Gap between bands 1 and 2 of a Dirac cone in a hexagonal superlattice with plane group p3

In the infinite plane, H = σ·p + U + mσz with p = −i∇ and

U = −0.2 C₁
m = 0.5 − 0.2 C₂
C₁ = sin x − sin y − sin(x − y)
C₂ = sin(2x − y) − sin(x − 2y) − sin(x + y)

The coordinates are the phases of the reciprocal basis vectors b₁ and b₂, the second anticlockwise of the first, and energies are in units of ħ|b₁| times the cone's velocity. Reciprocal vectors G = (h, j) have integer entries, and |G|² = h² + hj + j². Number the bands in order as …, −1, 1, …, continuing from the bare cones. Bound Δ = min E₂(k) − max E₁(k).

Bounds, including those on ‖W‖ and |k| below, are rounded outwards (lower ones down, upper ones up). Percentages and bounds on Δ come from the printed numbers.

Subdivision bounds the two entries of W = U + mσz: −0.09 ≤ 0.5 − 0.2 C₁ − 0.2 C₂ ≤ 1.09 and −1.09 ≤ −0.5 − 0.2 C₁ + 0.2 C₂ ≤ 0.09. So ‖W‖ ≤ 1.09.

H has no lowest level, so a truncated matrix A gives no bound by itself. In the window |E| < 1.1, and for |k| ≤ 0.578, an omitted wave keeps a margin d = |G| − 0.578 − 1.09 − 1.1. If every d is positive, the omitted block of H − E has an inverse between ±1/d, even while W is being switched on. So by the Schur complement, with N states kept, bands 1 and 2 lie between levels N/2 + 1 and N/2 + 2 of A − R and the same levels of A + R, where R = Σ W|p⟩⟨p|W/d over the omitted states. A bound counts only if it falls inside the window. Where a coarse search puts the edges:

states | least d | E₁ at K, in A | certified | E₂ at K, in A | certified
14 | (√3 − 0.578) − 2.19 ≈ −1.04 | 0.6123 | no bound | 0.7145 | no bound
38 | (√7 − 0.578) − 2.19 ≈ −0.12 | 0.5796 | no bound | 0.6862 | no bound
86 | (√13 − 0.578) − 2.19 ≈ 0.84 | 0.58027 | [0.57991, 0.58061] | 0.6852 | [0.6846, 0.6858]
170 | (√25 − 0.578) − 2.19 ≈ 2.23 | 0.58027 | [0.58026, 0.58027] | 0.68526 | [0.68525, 0.68526]

In A, E₁ is too low with 38 states and too high with 14 states, and E₂ is too high with 14 or 38 states. The lattice's symmetries, with the spin turned to match, leave 1/3 of the zone, a polygon with corners Γ = (0, 0), M′ = (1/2, −1/2), M = (0, 1/2), K′ = (2/3, −1/3) and K = (1/3, 1/3).

k | bare cones | E₁ | E₂
Γ | 0, 1.00 | [0.424, 0.425] | [0.913, 0.914]
M′ | 0.50, 0.50 | [0.553, 0.554] | [0.689, 0.690]
K | 0.58, 0.58 | [0.580, 0.581] | [0.685, 0.686]
K′ | 0.58, 0.58 | [0.563, 0.564] | [0.742, 0.743]

A is affine in k. On a triangle, the top Ritz value of A + R in the centre's states up to band 1 is convex, and so greatest at a corner. Six triangles give E₁ ≤ 0.637:

corners | top Ritz value there
Γ, M, (1/6, 1/6) | 0.433, 0.601, 0.492
Γ, (1/3, −1/6), (1/6, 1/6) | 0.427, 0.493, 0.494
Γ, M′, K′ | 0.454, 0.586, 0.626
(1/6, 1/6), M, K | 0.513, 0.574, 0.612
(1/6, 1/6), (1/3, −1/6), K | 0.493, 0.498, 0.637
(1/3, −1/6), K′, K | 0.510, 0.607, 0.633

For E₂, add to A − R a large multiple of the projector on the centre's states up to band 1. By its rank, the least eigenvalue is still at most the level that bounds E₂. That is concave, and so least at a corner. Six triangles give E₂ ≥ 0.627:

corners | least eigenvalue there
Γ, M, K | 0.865, 0.644, 0.629
Γ, (1/3, −1/6), (1/6, 1/6) | 0.905, 0.768, 0.760
Γ, M′, K′ | 0.855, 0.647, 0.664
(1/6, 1/6), (1/3, −1/6), K | 0.766, 0.753, 0.627
(1/3, −1/6), (1/2, 0), K | 0.743, 0.672, 0.636
(1/3, −1/6), K′, (1/2, 0) | 0.749, 0.708, 0.663

Conversely, E₁ ≥ 0.5802673 at K and E₂ ≤ 0.6852584 there too, so Δ ≤ 0.1049911. The slack is the distance to that, as a share of its size. Now bisect the worst cell repeatedly, each half keeping its parent's bound if that is better.

triangles | max E₁ ≤ | min E₂ ≥ | Δ ≥ | slack | time
6 + 6 | 0.637 | 0.627 | −0.010 | 110% | 0.5 s
24 + 24 | 0.594 | 0.663 | 0.069 | 34% | 2.6 s
100 + 100 | 0.58027 | 0.68490 | 0.10463 | 0.34% | 12 s
100 + 400 | 0.5802684 | 0.6852573 | 0.1049889 | 0.0021% | 29 s

So 0.1049889 ≤ Δ ≤ 0.1049911. Discarding the cells whose bounds rule them out puts the maximum within 0.0023 of K and the minimum within 0.0046 of K, up to symmetry.